Weighted cluster bounds for the spinless t–V model on a chain with four-rings and five sites per cell at n = 2/5

Spinless fermions move on an infinite one-dimensional lattice with sites A, B, C, D and E in each cell. Each cell's bonds, with the far end's cell offset in brackets, are of three types:
  α: A–E
  β: B–C, C–D
  γ: B–E, D–E, E–B(1), E–D(1)
Coordination numbers are 1 for A, 3 for B and D, 2 for C, and 5 for E.

  H = Σ_bonds [−t T_ij + V n_i n_j],

with T_ij = c†_i c_j + h.c. and n_i = c†_i c_i. Here t = 1 and V = 3. There are n = 2/5 fermions per site, or 2 per cell, and e is the ground-state energy per site. How well do clusters of 2 to 14 sites bound e from below?

Bounds are rounded outwards (lower ones down, upper ones up), and levels are rounded down unless marked “about”. Unless stated otherwise, gaps and percentages come from the printed numbers.

Single bonds. Sharing each site's terms equally among its bonds writes H − μ Σ n_i, with μ = −2.2, as a sum of two-site operators h.
  α, 1 per cell (1 = A, 2 = E): h = −T_12 + 3 n_1 n_2 + 2.2 n_1 + 0.44 n_2. With N = 0 to 2 fermions the lowest levels are 0, 1.32 − 0.04√1109 ≥ −0.0121 and 5.64.
  β, 2 per cell (1 = B, 2 = C): h = −T_12 + 3 n_1 n_2 + (11/15) n_1 + 1.1 n_2. The levels are 0, −0.1 and 29/6.
  γ, 4 per cell (1 = B, 2 = E): h = −T_12 + 3 n_1 n_2 + (11/15) n_1 + 0.44 n_2. The levels are 0, 44/75 − (13/75)√34 ≥ −0.4241 and 313/75.
A cell has ⟨Σ n_i⟩ = 2, so e ≥ [−0.0121 + 2 × (−0.1) + 4 × (−0.4241) − 2.2 × 2]/5 = −1.2617.

Upper bounds come from trial states. Uncorrelated sites, filled at random, have energy 0.672. A Hartree–Fock state with about equal densities on equivalent sites gives e ≤ −0.41377. A matrix-product state of bond dimension 16 gives e ≤ −0.43429. A gap is the distance from a lower bound to −0.43429, relative to the energy 0.672 + 0.43429 = 1.10629 gained over the uncorrelated sites.

Anderson's clusters. Averaging a ground state over the lattice's symmetries keeps its energy and gives equivalent terms equal means. The equivalent sites are B ~ D. So if a cluster operator h has the same total coefficient, for each type of term, as one cell of H − μ Σ n_i, then 5e − 2μ = ⟨h⟩, which is at least the lowest level λ of h over all sectors of particle number. Each bound has its own best μ, and a cluster's means refer to a mixture of the lowest states of h with the right density. Several clusters (I, II, …) may share h, and then their λ add. In equal sharing, each of them counts once for every symmetric copy that it has per cell. The table gives the lower bound on e when each total is shared equally, and when the shares are optimized. Sites are named by position, so B1 is site B of cell 1.
row | sites | shape | bonds | largest sector | equal weights | optimized | gap | seconds
(a) | A0 B0 E0; B0 C0 D0 | path; path | 1α 1γ; 2β | 3 | −1.07696 | −1.01496 | 52% | <0.1
(b) | A0 B0 C0 E0 | path | 1α 1β 1γ | 6 | −0.83727 | −0.83727 | 36% | <0.1
(c) | A0 B0 C0 D0 E0 | 4-ring, one dangling site | 1α 2β 2γ | 10 | −0.55546 | −0.55546 | 11% | <0.1
(d) | A0 E0 B1 C1 E1 | tree | 1α 1β 2γ | 10 | −0.70904 | −0.68468 | 23% | <0.1
(e) | A0 E0 B1 C1 D1 E1 | three 4-rings, one dangling site | 1α 2β 4γ | 20 | −0.50095 | −0.47715 | 3.9% | 0.1
(f) | A0 E0 A1 B1 C1 D1 E1 | three 4-rings, two dangling sites | 2α 2β 4γ | 35 | −0.47383 | −0.47383 | 3.6% | <0.1
(g) | A0 B0 C0 D0 E0 B1 C1 D1 | two 4-rings, one dangling site | 1α 4β 4γ | 70 | −0.47400 | −0.47400 | 3.6% | 0.1
(h) | A0 B0 D0 E0 B1 C1 D1 E1 | three 4-rings, three dangling sites | 1α 2β 6γ | 70 | −0.49544 | −0.44288 | 0.78% | 0.2
(i) | A0 B0 C0 D0 E0 B1 C1 D1 E1 | four 4-rings, one dangling site | 1α 4β 6γ | 126 | −0.49876 | −0.44141 | 0.64% | 0.3
(j) | E0 A1 B1 C1 D1 E1 B2 C2 D2 E2 | six 4-rings, one dangling site | 1α 4β 8γ | 252 | −0.48660 | −0.43908 | 0.43% | 0.3
(k) | A0 E0 A1 B1 C1 D1 E1 A2 B2 C2 D2 E2 | six 4-rings, three dangling sites | 3α 4β 8γ | 924 | −0.45778 | −0.43866 | 0.40% | 1
(l) | E0 A1 B1 C1 D1 E1 B2 C2 D2 E2 B3 C3 D3 E3 | nine 4-rings, one dangling site | 1α 6β 12γ | 3432 | −0.50039 | −0.43902 | 0.43% | 5
With equal weights (g), (h), (i), (j) and (l) each lose to some smaller cluster. Optimized, (h) with 8 sites beats every equal-weight row.

Number the sites as listed, from 1. Row (a) has bonds α 13, γ 23 in I and β 12 23 in II. Its optimized weights, at μ = 1.43, round to
  h on I = −T_13 − 4 T_23 + 3 n_1 n_3 + 12 n_2 n_3 − 1.43 n_1 − 0.83 n_2 − 1.43 n_3.
  h on II = −2(T_12 + T_23)/2 + 6(n_1 n_2 + n_2 n_3)/2 − 2.03(n_1 + n_3)/2 − 1.43 n_2.
With 0, 1, 2, … fermions the lowest levels are about 0.00, −5.283, −5.279, 11.31 on I; 0.00, −2.652, −2.653, 2.54 on II. The proved minima give e ≥ [−5.28280 − 2.65337 + 1.43 × 2]/5 ≥ −1.01524. A separate certificate, not shown, has less rounded coefficients, and its own minima over all particle numbers give −1.01496.

Row (d) has bonds α 12, β 34, γ 23 35. Its optimized weights, at μ = 0.22, round to
  h = −T_12 − 2 T_34 − 3.29 T_23 − 0.71 T_35 + 3 n_1 n_2 + 6 n_3 n_4 + 4.97 n_2 n_3 + 7.03 n_3 n_5 − 0.22 n_1 − 0.44 n_3 − 0.22 n_4 + 1.62 n_2 − 1.84 n_5.
The levels are about 0.00, −3.864, −3.863, −3.54, 0.85, 19.90. The proved minimum gives e ≥ [−3.86427 + 0.22 × 2]/5 ≥ −0.68486. A separate certificate with less rounded coefficients gives −0.68468.

Row (e) has bonds α 12, β 34 45, γ 23 25 36 56. Its optimized weights, at μ = 1.14, round to
  h = −T_12 − 2(T_34 + T_45)/2 − 2.82(T_23 + T_25)/2 − 1.18(T_36 + T_56)/2 + 3 n_1 n_2 + 6(n_3 n_4 + n_4 n_5)/2 + 7.75(n_2 n_3 + n_2 n_5)/2 + 4.25(n_3 n_6 + n_5 n_6)/2 − 1.14 n_1 − 2.28(n_3 + n_5)/2 − 1.14 n_4 − 0.46 n_2 − 0.68 n_6.
The levels are about 0.00, −3.62, −4.665, −4.670, −2.10, 3.72, 15.30. The proved minimum gives e ≥ [−4.66958 + 1.14 × 2]/5 ≥ −0.47792. A separate certificate with less rounded coefficients gives −0.47715.

Row (i) has bonds α 15, β 23 34 67 78, γ 25 45 56 58 69 89. In its certificate, at μ = 1.178, h is the sum over rows of the coefficient times the average of the operators.
operators | equal share | mean at equal shares (uncertified) | optimized coefficient, rounded
T_ij on β bonds, total −2:
  T_23, T_34 | 1/2 | 0.66 | −0.141
  T_67, T_78 | 1/2 | 0.38 | −1.859
T_ij on γ bonds, total −4:
  T_25, T_45 | 1/3 | 0.16 | −1.103
  T_56, T_58 | 1/3 | 0.13 | −2.032
  T_69, T_89 | 1/3 | 0.52 | −0.865
n_i n_j on β bonds, total 6:
  n_2 n_3, n_3 n_4 | 1/2 | 0.01 | 0.478
  n_6 n_7, n_7 n_8 | 1/2 | 0.02 | 5.522
n_i n_j on γ bonds, total 12:
  n_2 n_5, n_4 n_5 | 1/3 | 0.02 | 2.876
  n_5 n_6, n_5 n_8 | 1/3 | 0.02 | 6.034
  n_6 n_9, n_8 n_9 | 1/3 | 0.01 | 3.09
n_i on B and D, total −2.356:
  n_2, n_4 | 1/2 | 0.21 | −0.254
  n_6, n_8 | 1/2 | 0.20 | −2.102
n_i on C, total −1.178:
  n_3 | 1/2 | 0.58 | 0.025
  n_7 | 1/2 | 0.36 | −1.203
n_i on E, total −1.178:
  n_5 | 1/2 | 0.21 | −0.748
  n_9 | 1/2 | 0.46 | −0.43
The terms that leave no choice add −T_15 + 3 n_1 n_5 − 1.178 n_1.
The levels are about 0.00, −3.21, −4.523, −4.563, −4.563, −4.563, −4.04, −1.65, 3.39, 15.11. The proved minimum gives e ≥ [−4.56312 + 1.178 × 2]/5 ≥ −0.44143. A separate certificate with less rounded coefficients gives −0.44141. Equal weights let ⟨T_69⟩ exceed ⟨T_56⟩ by 0.39, and the optimum brings both to about 0.18.

Reweighting (i) gains 0.05735, or 89% of its gap at equal weights. By the unrounded bounds of separate runs, reweighting only T_ij gives 85% of that gain, only n_i gives 40% and only n_i n_j gives 9%. Reweighting all but T_ij gives 64%, all but n_i gives 88% and all but n_i n_j gives 93%.

The gap 0.00712 of (i) splits among the terms of H by the difference of their uncertified means:
term | coefficient per site | mean in the bound | in the best trial state | part of the gap
T_ij on α bonds | −0.2 | 0.70392 | 0.71489 | −0.0022
T_ij on β bonds | −0.4 | 0.59035 | 0.61112 | −0.0083
T_ij on γ bonds | −0.8 | 0.18444 | 0.16632 | 0.0145
n_i n_j on α bonds | 0.6 | 0.03221 | 0.03584 | 0.0022
n_i n_j on β bonds | 1.2 | 0.01240 | 0.01069 | −0.0021
n_i n_j on γ bonds | 2.4 | 0.02036 | 0.02160 | 0.0030

Result: −0.43866 ≤ e ≤ −0.43429, a gap of 0.40%. The lower bound comes from row (k), by a separate certificate that is not shown. The best mean-field energy found, −0.41377, is too high by 0.02052 to 0.02489.